The first heavy-hole miniband of a Ge/SiGe superlattice with eight layers in 20.5 nm

At zero in-plane momentum, a heavy hole's envelope u(z) has H = −(d/dz) p (d/dz) + V, with p = (38.1/m) meV nm² for a relative mass m. These model layers repeat without end:

layer | material | d (nm) | V (meV) | m
1 | Si0.3Ge0.7 | 1.5 | 210 | 0.22
2 | Ge | 3.5 | 0 | 0.2
3 | Si0.3Ge0.7 | 0.5 | 210 | 0.22
4 | Ge | 4 | 0 | 0.2
5 | Si0.3Ge0.7 | 1.5 | 210 | 0.22
6 | Si0.15Ge0.85 | 4 | 100 | 0.21
7 | Si0.3Ge0.7 | 1.5 | 210 | 0.22
8 | Ge | 4 | 0 | 0.2

Enclose miniband 1 for all Bloch vectors, in meV.

All bounds are rounded outwards (lower ones down, upper ones up). Widths, gaps and percentages come from the printed bounds.

A free (Neumann) cut lets u jump, so it can only lower the levels. A hard (Dirichlet) one forces u = 0, and can only raise them. Neither leaves any dependence on the Bloch vector. Cutting all eight interfaces leaves boxes with levels V + p(jπ/d)², from j = 0 if free and j = 1 if hard. Here p ≈ 173.18, 190.5, 173.18, 190.5, 173.18, 181, 173.18, 190.5 and pπ²/d² ≈ 760, 153, 6837, 118, 760, 112, 760, 118. Rounded outwards, the free levels start 0, 0 and the hard ones 118, 118.

Cutting through the middles of layers 1, 3, 5 and 7 leaves four wells.

between layers | lowest free levels ≥ | lowest hard levels ≤
1 and 3 | 32.961 | 95.097
3 and 5 | 28.375, 145.884 | 76.848
5 and 7 | 124.096 | 161.202
7 and 1 | 38.800 | 65.535, 261.653

Sorted, these put miniband 1 in [28.375, 65.535] and miniband 2 above 32.961, which doesn't separate them.

Each level is certified by a count. A layer's solution with end values u and w gives ⟨H − E⟩ = a(u² + w²) − 2buw, where q = √(|E − V|/p), a = pq cot qd and b = pq/sin qd (hyperbolic if E < V). Adding these forms gives an exact Schur complement, a cyclic matrix in which neighbouring interfaces couple by −b (the last by +b if u is antiperiodic). So the levels below E number Σ ⌊qd/π⌋, over layers with E > V, plus that matrix's negative pivots (Wittrick–Williams).

By Floquet theory the bottom of miniband 1 is the first periodic level. At E = 34.04, with p and q unrounded in the later columns:

layer | E − V | q | qd | a | b
1 | −175.96 | 1.0080 | 1.512 | 192.4030 | 80.9063
2 | 34.04 | 0.4227 | 1.480 | 7.3722 | 80.8639
3 | −175.96 | 1.0080 | 0.504 | 375.2054 | 332.1235
4 | 34.04 | 0.4227 | 1.691 | −9.7150 | 81.1110
5 | −175.96 | 1.0080 | 1.512 | 192.4030 | 80.9063
6 | −65.96 | 0.6030 | 2.412 | 111.1666 | 19.7734
7 | −175.96 | 1.0080 | 1.512 | 192.4030 | 80.9063
8 | 34.04 | 0.4227 | 1.691 | −9.7150 | 81.1110

From the interface before layer 1, the diagonal is 182.6880, 199.7752, 382.5776, 365.4904, 182.6880, 303.5696, 303.5696, 182.6880 and the corner entry −81.1110. These rounded entries have pivots 183, 164, 343, 43.6, 31.8, 97.9, 300, 0.15, of the same signs as the exact ones, so the count is 0 + 0 = 0 and the bottom is above 34.04.

The top of miniband 1 is the first antiperiodic level. At E = 34.091:

layer | E − V | q | qd | a | b
1 | −175.909 | 1.0078 | 1.512 | 192.38331 | 80.91414
2 | 34.091 | 0.4230 | 1.481 | 7.28772 | 80.91629
3 | −175.909 | 1.0078 | 0.504 | 375.19718 | 332.12751
4 | 34.091 | 0.4230 | 1.692 | −9.82581 | 81.18425
5 | −175.909 | 1.0078 | 1.512 | 192.38331 | 80.91414
6 | −65.909 | 0.6027 | 2.411 | 111.12696 | 19.78450
7 | −175.909 | 1.0078 | 1.512 | 192.38331 | 80.91414
8 | 34.091 | 0.4230 | 1.692 | −9.82581 | 81.18425

From the interface before layer 1, the diagonal is 182.55750, 199.67103, 382.48490, 365.37137, 182.55750, 303.51027, 303.51027, 182.55750 and the corner entry 81.18425. These rounded entries have pivots 183, 164, 343, 43.3, 30.4, 88.1, 299, −0.13, of the same signs as the exact ones, so the count is 0 + 1 = 1 and the top is below 34.091.

Bisecting on the same count gives the levels for each choice of cut:

cut at | bottom ≥ | top ≤ | excess over the last row's width | time
every interface | 0 | 118 | 2.3×10⁵% | –
every barrier | 28.375 | 65.535 | 7.4×10⁴% | 0.4 s
middle of layer 1 only | 32.64 | 36.51 | 7594% | 0.2 s on average
middle of layer 2 only | 28.4 | 46.9 | 3.7×10⁴% | –
middle of layer 3 only | 32.3 | 48.4 | 3.2×10⁴% | –
middle of layer 4 only | 28.1 | 45.3 | 3.4×10⁴% | –
middle of layer 5 only | 31.55 | 36.11 | 8966% | –
middle of layer 6 only | 34.0193 | 34.1123 | 85% | –
middle of layer 7 only | 33.771 | 34.214 | 781% | –
middle of layer 8 only | 33.45 | 34.70 | 2385% | –
no cut | 34.0404 | 34.0907 | – | 0.1 s

The free cut in layer 5 loses about 2.5 at the bottom. Adding γu² just after it and subtracting γu² just before it changes nothing in the uncut crystal, but makes the bound 33.2646 at γ = −78, 30.7642 at γ = −160 and −351.3367 at γ = −310 meV nm. These γ are chosen from the uncut crystal's edge state, as about half, once and twice its p(du/dz)/u ≈ −156 there.

With no cut, the bottom is also at most 34.0405 and the top at least 34.0906, so the width lies in [0.0501, 0.0503]. Miniband 2 starts in [49.5385, 49.5386], so the gap above lies in [15.4478, 15.4480].